Cutting a seven-site cluster with nine bonds into fragments: lower bounds in the attractive Hubbard model

The seven sites have one orbital each, and the nine bonds are 1–2–…–7, 1–4, 2–5 and 5–7. The Hamiltonian is H = −t Σ hᵢⱼ + U Σ nᵢ↑nᵢ↓, where hᵢⱼ = Σσ (c†ᵢσ cⱼσ + h.c.) hops along a bond. Here t = 1 and U = −4, so energies are in units of t.

We bound E₀, the lowest energy of this finite lattice model with seven electrons, using interacting pieces of at most five sites.

Bounds are rounded outwards (lower ones down, upper ones up, after a tiny safety margin that can shift even round values). Gaps and percentages come from the printed numbers.

From above, the best determinant found gives −16.585 and a Lanczos vector of spin 1/2 over 1225 determinants gives E₀ ≤ −17.305, with a hopping energy of −7.33. For a lower bound, put xᵢ = nᵢ − 1 and qᵢ = xᵢ²/2. Since Σxᵢ = 0, the on-site terms equal −4Σqᵢ, and any multiple μΣxᵢ can be subtracted. If H is cut into pieces, E₀ is at least the sum of their lowest eigenvalues, each taken over all electron numbers N and spins S (Anderson's bound).

Start with the bonds. Each term is shared equally among those of the nine pieces that contain it. Here μ = 0. Like pieces share a row.

piece | how many | N, S | energy ≥
−h₁₂ − 2q₁ − (4/3)q₂ | 4 | 2, 0 | −3.001
−h₂₅ − (4/3)q₂ − q₅ | 2 | 2, 0 | −2.667
−h₅₆ − q₅ − 2q₆ | 2 | 2, 0 | −2.887
−h₆₇ − 2(q₆ + q₇) | 1 | 2, 0 | −3.237

So E₀ ≥ −4×3.001 − 2×2.667 − 2×2.887 − 3.237 = −26.349. The pieces' ground states disagree: ⟨q₂⟩ is 0.320 in {2, 5} but 0.346 in {2, 3} (the symmetry-averaged trial state has 0.376). Moving a little of a term to the piece where it contributes the higher energy raises the sum.

The next table tunes the shares, then adds a free-electron piece that spans the whole graph (its minimum is −Σ|one-electron levels|), and then lets overlapping pieces trade terms Sᵢ·Sⱼ, xᵢxⱼ and longer hops that cancel in the sum. Each entry has its own tuned μ. A piece that lies inside a larger one is dropped.

pieces | how many | sites in each | equal | tuned | free piece | trades | gap/hopping energy | seconds
bonds | 9 | 2 | −26.35 | −26.32 | −21.15 | −21.15 | 52% | 0.4
stars (a site and its neighbours) | 5 | 3–5 | −20.61 | −19.69 | −19.41 | −19.28 | 27% | 1.2
connected triples | 14 | 3 | −22.31 | −21.11 | −20.01 | −19.92 | 36% | 1.1
triangles and squares | 4 | 3–4 | −19.84 | −19.68 | −19.59 | −19.56 | 31% | 0.6
connected sets of four | 17 | 4 | −21.72 | −19.42 | −19.37 | −19.21 | 26% | 2.0
fused triangles and squares (joined in pairs where they share a bond) | 2 | 3–5 | −19.12 | −19.00 | −18.98 | −18.98 | 23% | 0.8

For the fused triangles and squares, the three steps remove 7%, 1% and 0% of the equal shares' gap.

Here is a whole certificate on the fused triangles and squares, with the shares from the column “tuned” rounded. Here μ = 0.1. A piece's slack is its mean in the trial state less its bound.

piece | copies | N, S | energy ≥ | slack
−(h₁₂ + h₁₄ + h₂₃ + h₂₅ + h₃₄ + h₄₅) − 4(q₁ + q₂ + q₃ + q₄) − 0.1q₅ − 0.1(x₁ + x₂ + x₃ + x₄) + 0.2x₅ | 1 | 6, 0 | −11.195 | 1.362
−(h₅₆ + h₅₇ + h₆₇) − 3.9q₅ − 4(q₆ + q₇) − 0.3x₅ − 0.1(x₆ + x₇) | 1 | 2, 0 | −7.813 | 0.340

So E₀ ≥ −11.195 − 7.813 = −19.008. The slacks add up to 1.702, which is this certificate's gap up to rounding, and 80% of that lies in the piece on {1, 2, 3, 4, 5}. The best entry in the table of all the cuts gives −18.98 ≤ E₀ ≤ −17.305.